Bose–Bose mixture on the rectangular lattice at filling 1/2 + 1/2

Each site of the infinite rectangular lattice holds any number of bosons a and b, with n = n_a + n_b. A site has 2 horizontal bonds and 2 vertical bonds.
H = −Σ_horizontal K_ij − 2 Σ_vertical K_ij + Σ u_i, with K_ij = a_i†a_j + b_i†b_j + h.c. and u = 8n_a(n_a − 1) + 8n_b(n_b − 1) + 8n_a n_b.
Bound e, the lowest energy per site at mean density ⟨n_a⟩ = 1/2 and ⟨n_b⟩ = 1/2.

Bounds and percentage ranges are rounded outwards (lower ends down, upper ends up). Gaps and other percentages come from the printed numbers.

Anderson's bound writes H as a sum of overlapping cluster Hamiltonians h, each at least its lowest level. Single bonds need no chemical potential here. Each h conserves N = Σ n, so small N can be diagonalized (levels at or near the minimum are rounded down, to certified floors). For the tail of large N, h is bounded by a sum of one-site floors, since ±K_ij ≤ n_i + n_j, and minimizing over the composition gives u ≥ 6n² − 8n.
A horizontal bond has h = −K₁₂ + (1/6)(u₁ + u₂). On |a, b⟩, |ab, 0⟩ (symmetrized) it is [0, −2; −2, 4/3]. For N = 0…3 the lowest levels, with their (N_a, N_b), are 0, −1 (1, 0), −1.4416 (1, 1), −0.809 (2, 1). For whole n the floor is n² − (7/3)n ≥ 0.7n − 31/15 on each end, so h ≥ 0.7N − 62/15, which is at least −1.3334 from N = 4 on.
A vertical bond has 2 times the h of a horizontal bond.
So e ≥ −1.4416 − 2.8832 ≥ −4.325.

For the star of bonds around a site, let h be 0.59u − 0.91n at the centre, plus the mean of 0.12u + 0.11n − K over its 2 horizontal neighbours, plus the mean of 0.29u − 0.07n − 2K over its 2 vertical neighbours. For N = 0…8 the lowest levels, with their (N_a, N_b), are 0, −2.107 (1, 0), −3.19 (1, 1), −3.67 (2, 1), −3.965 (2, 2), −3.9791 (3, 2), −3.815 (3, 3), −3.373 (4, 3), −2.768 (4, 4), and none is below −1.827 from there to N = 12. For whole n the floor is 3.54n² − 8.63n ≥ 2n − 7.1 on the centre, 0.36n² − 0.925n ≥ 2n − 5.94 on each of 2 tips and 0.87n² − 2.195n ≥ 2n − 4.91 on each of 2 tips, so h ≥ 2N − 28.8, which is at least −2.8 from N = 13 on. The stars add up to H with u replaced by u − 0.87n, so e ≥ 0.87 − 3.9791 ≥ −3.110.

Trial states bound e from above. The best Gutzwiller product of one-site states that was found has probabilities P(0), P(1), … ≈ 0.208, 0.597, 0.183, 0.012, <0.001, … with |⟨a⟩| = 0.63 and |⟨b⟩| = 0.63. From its unrounded amplitudes, on-site energy 2.2712 and hopping −4.7381 give e ≤ −2.466. Products of clusters of 2 sites, holding 1/2 of the vertical bonds, give −2.539. Those of 3 sites, holding 2/3 of the vertical bonds, give −2.568.

In the table, a cluster's bonds first have equal weights within a class, each with its share of its ends. Then each u, n_a, n_b and bond gets its own weight. The chemical potential is optimized for every entry. Sectors up to the listed N are certified one by one, on symmetric states, which hold the lowest level by Perron–Frobenius. Gaps from the reweighted bounds to −2.568 are relative to T = 4.76, the size of the hopping energy in the cluster product.
clusters | sites | N ≤ | states in the largest sector | e ≥ (equal) | e ≥ (reweighted) | gap | seconds
bonds | 2, 2 | 18 | 50 | −4.325 | −4.325 | 37% | 1
pairs of adjacent bonds of one class | 3, 3 | 7 | 78 | −3.545 | −3.521 | 20% | 0.4
4-rings | 4 | 8 | 313 | −3.412 | −3.412 | 18% | 0.5
stars | 5 | 12 | 12300 | −3.124 | −3.109 | 11% | 18

Once averaged over the lattice's symmetries, a state has the same ⟨n⟩, ⟨u⟩ and ⟨K⟩ throughout each class, and reweighting exploits that. The optimum of the equally weighted stars has these uncertified averages:
part | averages | its best share of the class's u or K
α: 1 site of degree 4 | ⟨n⟩ = 1.00, ⟨u⟩ = 2.06 | 0.58
β: 2 sites of degree 1 | ⟨n⟩ = 0.99, ⟨u⟩ = 1.64 | 0.13
γ: 2 sites of degree 1 | ⟨n⟩ = 1.01, ⟨u⟩ = 1.85 | 0.29
2 horizontal bonds α–β | ⟨K⟩ = 1.60 | 1.00
2 vertical bonds α–γ | ⟨K⟩ = 1.73 | 1.00
After reweighting, ⟨u⟩ = 1.95 on sites, ⟨K⟩ = 1.63 on horizontal bonds and ⟨K⟩ = 1.72 on vertical bonds. Leaving the weights of n or of u unoptimized gives −3.112 or −3.124. With all weights free, also making equivalent sites agree on every P(n) up to n = 4 gives −3.106. At the reweighted optimum (−3.109) the 5-site cluster has N = 5, and P(n) ≈ 0.194, 0.619, 0.179, 0.008, <0.001, … on a site of degree 4, against 0.204, 0.603, 0.182, 0.011, <0.001, … in the cluster product. Thus −3.106 ≤ e ≤ −2.568, and the Gutzwiller bound is too high by 2.1% to 14% of T.

With the hopping scaled by s, using reweighted 4-rings:
s | e ≥ | Gutzwiller e ≤
1/4 | −0.283 | 0.000
1/2 | −1.070 | −0.409
3/4 | −2.167 | −1.342
5/4 | −4.733 | −3.693
3/2 | −6.098 | −4.982
2 | −8.905 | −7.674
As e is concave in s, the true hopping energy at s = 1 is at least (−8.905 + 2.568)/1 = −6.337 and at most (−2.568 + 0.283)/0.75 < −3.046.